Three strictly correlated electrons in a dot of 16 squares

In the continuous plane, the density ρ is constant on unit squares, listed with their lowest corners: A (1,0) 0.1, B (2,0) 0.2, C (3,0) 0.3, D (0,1) 0.2, E (1,1) 0.1, F (2,1) 0.1, G (3,1) 0.2, H (4,1) 0.3, J (0,2) 0.3, K (1,2) 0.2, L (2,2) 0.1, M (3,2) 0.1, P (4,2) 0.2, Q (1,3) 0.3, R (2,3) 0.2, Y (3,3) 0.1. Pairs at distance d repel with w = 1/d. V is the least mean repulsion of any plan, a joint distribution of the 3 positions with density ρ.

Bounds on V are rounded outwards (lower ones down, upper ones up). Gaps come from the printed numbers.

With ∫rρ = (7.5, 6) and ∫r²ρ = 39.80, the mean d² of a pair is at most (39.80 − 92.25/3) = 9.05, which would need a fixed centre of mass. As w is falling and convex in d², V ≥ 0.997.

A plan on cell centres becomes a continuous one, with the same distances, when all particles slide together across their cells. This one gives V ≤ 1.107:
probability | cells | d² | repulsion, rounded
0.1 | AHQ | 10, 9, 13 | 0.3162 + 0.3333 + 0.2774 = 0.9269
0.2 | BKP | 5, 8, 9 | 0.4472 + 0.3536 + 0.3333 = 1.1341
0.1 | CJL | 13, 5, 4 | 0.2774 + 0.4472 + 0.5000 = 1.2246
0.1 | CJM | 13, 4, 9 | 0.2774 + 0.5000 + 0.3333 = 1.1107
0.1 | CJY | 13, 9, 10 | 0.2774 + 0.3333 + 0.3162 = 0.9269
0.2 | DGR | 9, 8, 5 | 0.3333 + 0.3536 + 0.4472 = 1.1341
0.1 | EHQ | 9, 4, 13 | 0.3333 + 0.5000 + 0.2774 = 1.1107
0.1 | FHQ | 4, 5, 13 | 0.5000 + 0.4472 + 0.2774 = 1.2246

For a lower bound, take any plan and round each coordinate up or down at random, independently and without bias, to a mesh of spacing h. That adds a variance of h²/6 on average, so if w″ ≤ κ the repulsion rises by at most κh²/6 for each pair and axis, or κh² in all. Lowering 1/d to (3c² − d²)/(2c³) for d < c makes κ = 2/c³. Whatever the plan, each cell's weight goes equally to its corners, giving node occupations m. So for any potential u on the nodes, the rounded plan costs at least the mesh bound, Σmu + min(repulsion − Σu), minimized over all their configurations. For h = 1 and c = 2.9, with an optimal u rounded:
y = 0, x = 1, 2, 3, 4: m = 0.025, 0.075, 0.125, 0.075; u = 0.014, 0.086, 0.089, 0.029
y = 1, x = 0, 1, 2, 3, 4, 5: m = 0.05, 0.1, 0.125, 0.2, 0.2, 0.075; u = 0.008, 0.13, 0.227, 0.241, 0.147, 0.002
y = 2, x = 0, 1, 2, 3, 4, 5: m = 0.125, 0.2, 0.125, 0.125, 0.2, 0.125; u = 0.039, 0.192, 0.286, 0.286, 0.192, 0.039
y = 3, x = 0, 1, 2, 3, 4, 5: m = 0.075, 0.2, 0.2, 0.125, 0.1, 0.05; u = 0, 0.145, 0.239, 0.225, 0.13, 0.008
y = 4, x = 1, 2, 3, 4: m = 0.075, 0.125, 0.075, 0.025; u = 0.027, 0.087, 0.084, 0.012
Rounded down, Σmu is 0.4355 and the minimum is 0.5620, with particles at (0, 1), (4, 1) and (3, 3).

Finer meshes, with upper bounds from sliding plans across cells of side h (the best of which stands for V in gap/V), give
h | nodes | c | mesh bound | κh², rounded up | V ≥ | V ≤ | gap/V | time
1 | 26 | 2.9 | 0.997 | 0.083 | 0.914 | 1.107 | 18% | 0.03 s
1/2 | 83 | 2.6 | 1.036 | 0.029 | 1.007 | 1.075 | 6.4% | 0.1 s
1/3 | 172 | 2.5 | 1.045 | 0.015 | 1.030 | 1.069 | 3.7% | 0.8 s
1/4 | 293 | 2.5 | 1.0468 | 0.0080 | 1.0388 | 1.0666 | 2.6% | 3 s

Averages over the finest plan (uncertified):
one electron in | the others' centre | nearest neighbour
A, around (1.5, 0.5) | (2.8, 2.6) | 2.6
B, around (2.5, 0.5) | (2.8, 2.6) | 2.5
C, around (3.5, 0.5) | (2.1, 2.7) | 2.6
D, around (0.5, 1.5) | (3.0, 2.3) | 2.6
E, around (1.5, 1.5) | (3.0, 2.6) | 2.4
F, around (2.5, 1.5) | (2.8, 2.5) | 2.4
G, around (3.5, 1.5) | (1.4, 2.5) | 2.6
H, around (4.5, 1.5) | (1.6, 2.3) | 2.6
J, around (0.5, 2.5) | (3.4, 1.7) | 2.6
K, around (1.5, 2.5) | (3.6, 1.6) | 2.6
L, around (2.5, 2.5) | (2.2, 1.5) | 2.4
M, around (3.5, 2.5) | (2.0, 1.4) | 2.4
P, around (4.5, 2.5) | (2.0, 1.7) | 2.6
Q, around (1.5, 3.5) | (2.9, 1.3) | 2.6
R, around (2.5, 3.5) | (2.2, 1.4) | 2.5
Y, around (3.5, 3.5) | (2.2, 1.4) | 2.6